# Onsager's bound, improved by the squares of the random-phase approximation: 5 electrons in 4 orbitals of CH₂=CHCH₂···H···F with H1 1.79 Å from C2 and 0.97 Å from F

The reacting complex CH₂=CHCH₂···H···F, with H1 1.79 Å from C2 and 0.97 Å from F, in a straight line. We keep 5 electrons in 4 localized ROHF/6-31G* orbitals of the doublet, and freeze the other 28. Filled in the mean field: 1 = σ(H1–F), 2 = p(F). Half filled: 3 = sp(C2). Empty: 4 = σ*(H1–F). The exchange integrals (pq|pq) listed below are rounded up, to keep the repulsion positive.

H = Σ h_pq E_pq + ½ Σ (pq|rs) (E_pq E_rs − δ_qr E_ps), where E_pq = a†_p↑ a_q↑ + a†_p↓ a_q↓. It is defined by these rounded integrals, in units of 10 millihartree, with h_pq = h_qp and (pq|rs) = (qp|rs) = (rs|pq). Any others are zero.
h11 = −366, h22 = −314, h33 = −147, h44 = −207, h13 = 22, h14 = 41, h34 = −35
(11|11) = 91, (11|22) = 74, (11|33) = 29, (11|44) = 70, (22|22) = 89, (22|33) = 24, (22|44) = 56, (33|33) = 52, (33|44) = 35, (44|44) = 65
(12|12) = 7, (13|13) = 3, (14|14) = 18, (23|23) = 1, (24|24) = 3, (34|34) = 6
(11|13) = −9, (11|14) = −12, (11|34) = 11, (22|13) = −9, (22|14) = −18, (22|34) = 9, (33|13) = 3, (33|14) = 3, (33|34) = −7, (44|13) = −3, (44|34) = 7
(12|23) = −1, (12|24) = −3, (13|14) = 5, (13|34) = −2, (14|34) = −2, (23|24) = 1

Proved bounds are rounded outwards, the gaps between them come from the printed numbers, and a number after “at most” is rounded up. Means, estimates and other approximate numbers below are rounded one at a time, so a list of them can miss its exact total in the last digit, and one that shows as zero may just be small. The bounds and gains that are used to compare choices come from unrounded coefficients, so a proof with rounded ones can differ from them. Choices that are combined are tuned again together, so their gains do not simply add.

The aim is to bound the lowest energy E of 5 electrons from below, by writing H as nonnegative operators plus a one-electron operator. Write E12 for E_pq with p = 1 and q = 2, n1 = E11, T12 = E12 + E21 and |A|² = A†A.

## The repulsion as a sum of squares

Measure the densities from their mean-field values: δn1 = n1 − 2, δn2 = n2 − 2, δn3 = n3 − 1 and δn4 = n4. Let X_pq be δn_p for p = q and T_pq for p < q, and W = ½ Σ (pq|rs) X_pq X_rs, summed over p ≤ q and r ≤ s. Then H − W = Σ h_pq E_pq + J − S. Here J is the mean field's Hartree potential less its Hartree energy, and S = ½ Σ (pr|rq) E_pq is the self-interaction:
J = −788 + 359 n1 + 350 n2 + 158 n3 + 287 n4 − 33 T13 − 57 T14 + 33 T34
S = 59.5 n1 + 50 n2 + 31 n3 + 46 n4 − 4.5 T13 − 8.5 T14 + 3 T34

Completing the square in each X in turn (a Cholesky factorization) writes W as a sum of squares of Hermitian operators, whose weights are all positive: δn1 46, δn2 14, δn3 21, δn4 3.7, T12 3.5, T13 0.29, T14 3.1, T23 0.43, T24 0.67, T34 0.84. Dropping W, as Onsager did, leaves
H ≥ −788 − 66.5 n1 − 14 n2 − 20 n3 + 34 n4 − 6.5 T13 − 7.5 T14 − 5 T34
A one-electron operator is least when the lowest eigenvectors of its matrix are filled with two electrons each. Its eigenvalues, rounded down, are −68.04, −19.4, −14 and 34.92, so E ≥ −788 − 2·68.04 − 2·19.4 − 14 = −976.88. Here and below, weights and slacks are shown rounded, but the weights' signs and the bounds on the eigenvalues were checked in exact arithmetic.

## A trial state

H is small enough to diagonalize numerically, so we use the ground state and its energy to choose a short trial state, allowing up to seven configurations and 26 determinants in all. For an upper bound, mix these configurations, where |22↑0⟩ means a†_1↑ a†_1↓ a†_2↑ a†_2↓ a†_3↑ acting on the vacuum, and so on:
φ1 = |22↑0⟩
φ2 = |02↑2⟩
φ3 = |022↑⟩
φ4 = |↑2↑↓⟩ − |↑2↓↑⟩
φ5 = |↑220⟩
φ6 = |20↑2⟩
The determinant |22↑0⟩ has the energy −2·366 − 2·314 − 147 + 91 + 89 + 4·74 + 2·29 + 2·24 − 2·7 − 3 − 1 = −943. By the Slater–Condon rules, the lower triangle of ⟨φi|H + 943|φj⟩ is
φ1: 0
φ2: 18, 237
φ3: −5, 18, 222
φ4: 3, −15, −9, 221
φ5: 1, 2, 16, −33, 86
φ6: 3, 7, 0, −3, 0, 169
Take ψ = 100 φ1 − 8 φ2 + 3 φ3 − 2 φ4 − 2 φ5 − φ6. Then ⟨ψ|H + 943|ψ⟩ = −16965 and ⟨ψ|ψ⟩ = 10086, so E ≤ −943 − 16965/10086 ≤ −944.68.

## Where the slack is

Dropping W treats every X as if it could stay at zero. But in |22↑0⟩ a transition density T_ia, from an orbital i to an emptier orbital a, has ⟨T_ia²⟩ = n_i − n_a, so the loss should be near ½ Σ (n_i − n_a)(ia|ia) = 0.5·3 + 18 + 0.5·1 + 3 + 0.5·6 = 26. The bounds are in fact about 32.20 apart, of which ⟨W⟩ in ψ is 23.37, and 8.83 is the one-electron operator's mean in ψ above its minimum.

## Squares that nearly vanish on the ground state

The de-excitation E_ia gives zero on the mean-field state, so a square built around it wastes little. With a little T_ia added, w E_ia + c T_ia = (w + c) E_ia + c E_ai has the form of an annihilation operator of the random-phase approximation. For any C = Σ c_pq X_pq and w > 0,
|w E_ia + C|²/w = w E_ai E_ia + ½ (T_ia C + C T_ia) + C²/w + ½ [E_ai − E_ia, C].
The two middle terms come out of W. The commutator is a one-electron operator, by [E_pq, E_rs] = δ_qr E_ps − δ_ps E_rq. The first term has to be paid for by the gap between the two orbitals' levels, which are the coefficients of n_i and n_a in the bound on H above. The operator E_ai E_ia is at most 2, and vanishes if a is empty or i is full, so for any split w = u + v with u, v ≥ 0,
2u (2 − n_i) + 2v n_a − w E_ai E_ia ≥ 0.
Subtracting this from H raises level i by 2u and lowers level a by 2v. For an estimate take C = c T_ia alone. It uses up the term ½ K T_ia² of W, where K = (ia|ia), when c + c²/w = K/2, and its commutator c (n_a − n_i) then gains c for each electron that i has more than a. The levels meet when 2w + 2c reaches their gap Δ, which gives c = KΔ/(2K + 2Δ).

| excitation i → a | K | Δ | c | w | estimated gain |
| --- | --- | --- | --- | --- | --- |
| 1 → 3 | 3 | 46.5 | 1.41 | 21.8 | 1.4 |
| 1 → 4 | 18 | 100.5 | 7.63 | 42.6 | 15.3 |
| 2 → 3 | 1 | −6 | none | none | none |
| 2 → 4 | 3 | 48 | 1.4 | 22.6 | 2.8 |
| 3 → 4 | 6 | 54 | 2.7 | 24.3 | 2.7 |

Excitations that share an orbital have to share its distance from the Fermi level, so begin with the best set that share none, leaving out any that gains under a tenth as much as the largest. That is 1 → 4 alone, for an estimated gain of 15.3. Once T_ia² is used up, W can stay positive only if its other terms with T_ia go too. So each further X_pq enters C with about (ia|pq)/(1 + 2c/w), less whatever any other squares already take of that coupling. Since all the levels have to fit around one Fermi level, we take w and its split into u and v from a numerical optimization of every coefficient, and then tune them to suit this rule for C.

For 1 → 4 take u = 18 and v = 4.3:
72 − 36 n1 + 8.6 n4 − 22.3 E41E14 ≥ 0
|22.3 E14 + C14|²/22.3 ≥ 0, with C14 = 6.87 T14 − 7.4 δn1 − 11.1 δn2 + 1.9 δn3 + 3.1 T13 − 1.2 T34
½ [E41 − E14, C14] = −6.87 n1 + 6.87 n4 + 0.6 T13 − 3.7 T14 + 1.55 T34

Subtract all these nonnegative operators from H. An exact Cholesky factorization confirms that what remains of W is still a sum of squares. Its terms in the T_ia² are roughly
1.1 T13² + 0.014 T14² + 0.50 T23² + 1.5 T24² + 2.9 T34²
Dropping it leaves
H ≥ −860 − 23.63 n1 − 14 n2 − 20 n3 + 18.53 n4 − 7.1 T13 − 3.8 T14 − 6.55 T34
Its eigenvalues, rounded down, are −30.17, −14.71, −14 and 19.77, so E ≥ −860 − 2·30.17 − 2·14.71 − 14 = −963.76.

The lower bound is at most 19.08 below the upper bound. Evaluating each nonnegative part in ψ shows where that slack lies.

| part | slack |
| --- | --- |
| the bound on E41E14 | 0.38 |
| the square for 1 → 4 | 2.22 |
| what remains of W | 7.82 |
| the one-electron part | 8.65 |
| rounding of the total and of the rows above | 0.01 |

## What to add next

- A square for another excitation takes its exchange integral out of W, but competes for the same gaps.
- The bound on E_ai E_ia is loose when both electrons have moved from i to a. Squares of pair operators can put that slack to use. A plain square leaves a loss of K − 2c = K²/(K + Δ), which is roughly twice the pair's true correlation energy, so they should win back about half of that.
- Any sum q of the δn is an integer, so q(q + 1) ≥ 0 and q(q − 1) ≥ 0. Subtracting a multiple of the first spends some of W to lower those orbitals' levels, and of the second to raise them, which can leave more room for u and v.
- A leftover term in T_ia lets the one-electron part mix i and a without paying any repulsion. Centring the squares on another density adds that density's potential, which can cancel the term.

With every coefficient optimized numerically, the inequalities used so far would give about −963.64. The table has a selection of candidates. The last column is how much each candidate would add to that, optimized in the same way (computed, not proved).

| candidate | evidence | gain |
| --- | --- | --- |
| a square for 1 → 3 | what remains of W's T13² term is 1.1 in ψ, and level 3 is now 3.6 above level 1 | 0.06 |
| a square for 2 → 3 | what remains of W's T23² term is 0.5 in ψ, and level 3 is now 6.0 below level 2 | 0.12 |
| a square for 2 → 4 | what remains of W's T24² term is 2.9 in ψ, and level 4 is now 32.5 above level 2 | 0.88 |
| a square for 3 → 4 | what remains of W's T34² term is 2.9 in ψ, and level 4 is now 38.5 above level 3 | 6.32 |
| pair squares for 1 → 4 | ½ K²/(K + Δ) ≈ 1.37 | 1.52 |
| an upward shift of levels 1 and 4 | now at −23.6 and 18.5 | 0.00 |
| a downward shift of level 2 | now at −14.0 | 3.88 |
| a downward shift of level 3 | now at −20.0 | 0.00 |
| an upward shift of level 3 | now at −20.0 | 3.73 |
| new centres | T13 has the coefficient −7.1, and level 3 is now 3.6 above level 1 | 4.87 |

Go through the best candidates in order of gain, keeping each that still adds enough to those already kept, up to three now and two more in a second and last round. What counts as enough is set afresh in each round, from its best gain and the distance to the upper bound. Take a square for 3 → 4, new centres and pair squares for 1 → 4, for a bound of about −953.42. We also tried a downward shift of level 2 and an upward shift of level 3, each on top of the first two, but the gains were only 0.00 and 0.00.

After that the others would add: a square for 1 → 3, 2.23; a square for 2 → 3, 0.43; a square for 2 → 4, 1.80; an upward shift of levels 1 and 4, 0.00; a downward shift of level 2, 0.00; a downward shift of level 3, 0.00; an upward shift of level 3, 0.00.

Take a square for 1 → 3 and a square for 2 → 4 as well, for a bound of about −949.40.

## The improved proof

Start again from Onsager's form of H, with new weights and with operators D in place of the C. The weights are found as before, and the D follow the same rule as the C. With that rule and the rounding, the proof can fall short of the optimized bound.

With the pair operator P_p = a_p↓ a_p↑, the bound on E_ai E_ia still holds after subtracting 2u |P_i†|² + 2v |P_a|². Put in their place 2u |P_i† + t P_a†|² + 2v |P_a + t P_i|², which nearly vanish if −t is near the amplitude for moving the pair from i to a. Since 2 (P_a†P_i + P_i†P_a) = T_ia² − 2 E_ai E_ia + n_a − n_i, 2|P_i|² ≤ n_i and 2|P_a†|² ≤ 2 − n_a, that gives
2u (2 − n_i) + 2v n_a + ½ s (T_ia² + n_a − n_i) + u t² (2 − n_a) + v t² n_i − w E_ai E_ia ≥ 0,
where s = 2 (u + v) t and w = u + v + s. We round u t² and v t² up.

For 1 → 4 take u = 11.8, v = 4.4 and s = 5.3, so that t ≈ 0.16:
47.84 − 26.13 n1 + 11.13 n4 + 2.65 T14² − 21.5 E41E14 ≥ 0
|21.5 E14 + D14|²/21.5 ≥ 0, with D14 = 5.1 T14 − 7.5 δn1 − 11.7 δn2 + 1.7 δn3 + 0.3 δn4 + 2.97 T13 − 1.04 T34
½ [E41 − E14, D14] = −5.1 n1 + 5.1 n4 + 0.52 T13 − 3.9 T14 + 1.485 T34

For 3 → 4 take u = 0 and v = 12.1:
24.2 n4 − 12.1 E43E34 ≥ 0
|12.1 E34 + D34|²/12.1 ≥ 0, with D34 = 2.42 T34 + 6.9 δn1 + 5.2 δn2 − 4.7 δn3 + 4.8 δn4 − 0.82 T13 − 0.29 T14
½ [E43 − E34, D34] = −2.42 n3 + 2.42 n4 + 0.145 T13 − 0.41 T14 − 4.75 T34

For 1 → 3 take u = 6.6 and v = 0:
26.4 − 13.2 n1 − 6.6 E31E13 ≥ 0
|6.6 E13 + D13|²/6.6 ≥ 0, with D13 = 0.9 T13 − 4.7 δn1 − 4 δn2 + 1.5 δn3 − 1.9 δn4 + 0.46 T14 − 0.45 T34
½ [E31 − E13, D13] = −0.9 n1 + 0.9 n3 − 3.1 T13 + 0.225 T14 + 0.23 T34

For 2 → 4 take u = 0 and v = 3.2:
6.4 n4 − 3.2 E42E24 ≥ 0
|3.2 E24 + D24|²/3.2 ≥ 0, with D24 = 1.11 T24 − 1.8 T12 + 0.6 T23
½ [E42 − E24, D24] = −1.11 n2 + 1.11 n4 − 0.9 T14 + 0.3 T34

To recentre, replace each X by X − x in the D and in what remains of W, and each E_ia in its square by E_ia − x_ia/2. These squares stay nonnegative, and the commutators don't change. The x are tuned numerically along with the weights, and x_ia tends to have the opposite sign to the leftover coefficient of T_ia:
−0.04 for δn1, −0.06 for δn2, 0.06 for δn3, 0.04 for δn4, 0.32 for T13, 0.32 for T34
The old squares minus the new ones is linear in the X, and joins the one-electron part. It is Σ (pq|rs) x_pq (X_rs − ½ x_rs) + ½ Σ (w − 2s) x_ia (T_ia − ½ x_ia). That comes to
13.47868 − 2.9 n1 − 4.62 n2 + 0.64 n3 − 0.18 n4 + 2.336 T13 + 2.7 T14 + 2.096 T34

Subtract all these nonnegative operators from H. An exact Cholesky factorization confirms that what remains of W is still a sum of squares. Its terms in the T_ia² are roughly
0.011 T13² + 0.0012 T14² + 0.39 T23² + 0.0050 T24² + 0.015 T34²
Dropping it leaves
H ≥ −848.76132 − 24.07 n1 − 17.51 n2 − 17.84 n3 − 16.54 n4 − 1.729 T13 + 0.185 T14 − 0.169 T34
Its eigenvalues, rounded down, are −24.53, −17.51, −17.45 and −16.49, so E ≥ −848.76132 − 2·24.53 − 2·17.51 − 17.45 = −950.29132.

The lower bound is at most 5.62 below the upper bound. Evaluating each nonnegative part in ψ shows where that slack lies.

| part | slack |
| --- | --- |
| the bound on E41E14 | 0.30 |
| the square for 1 → 4 | 1.22 |
| the bound on E43E34 | 0.26 |
| the square for 3 → 4 | 0.82 |
| the bound on E31E13 | 0.15 |
| the square for 1 → 3 | 0.59 |
| the bound on E42E24 | 0.09 |
| the square for 2 → 4 | 0.87 |
| what remains of W | 0.72 |
| the one-electron part | 0.58 |
| rounding of the total and of the rows above | 0.02 |

## Result

So, rounding outwards, −950.30 ≤ E ≤ −944.68 is proved for this Hamiltonian. The window is 5.62 wide (about 56 millihartree), against the 1.68 by which the upper bound lies below the mean-field determinant. Diagonalizing in floating point gives E ≈ −944.73, which isn't part of the proof.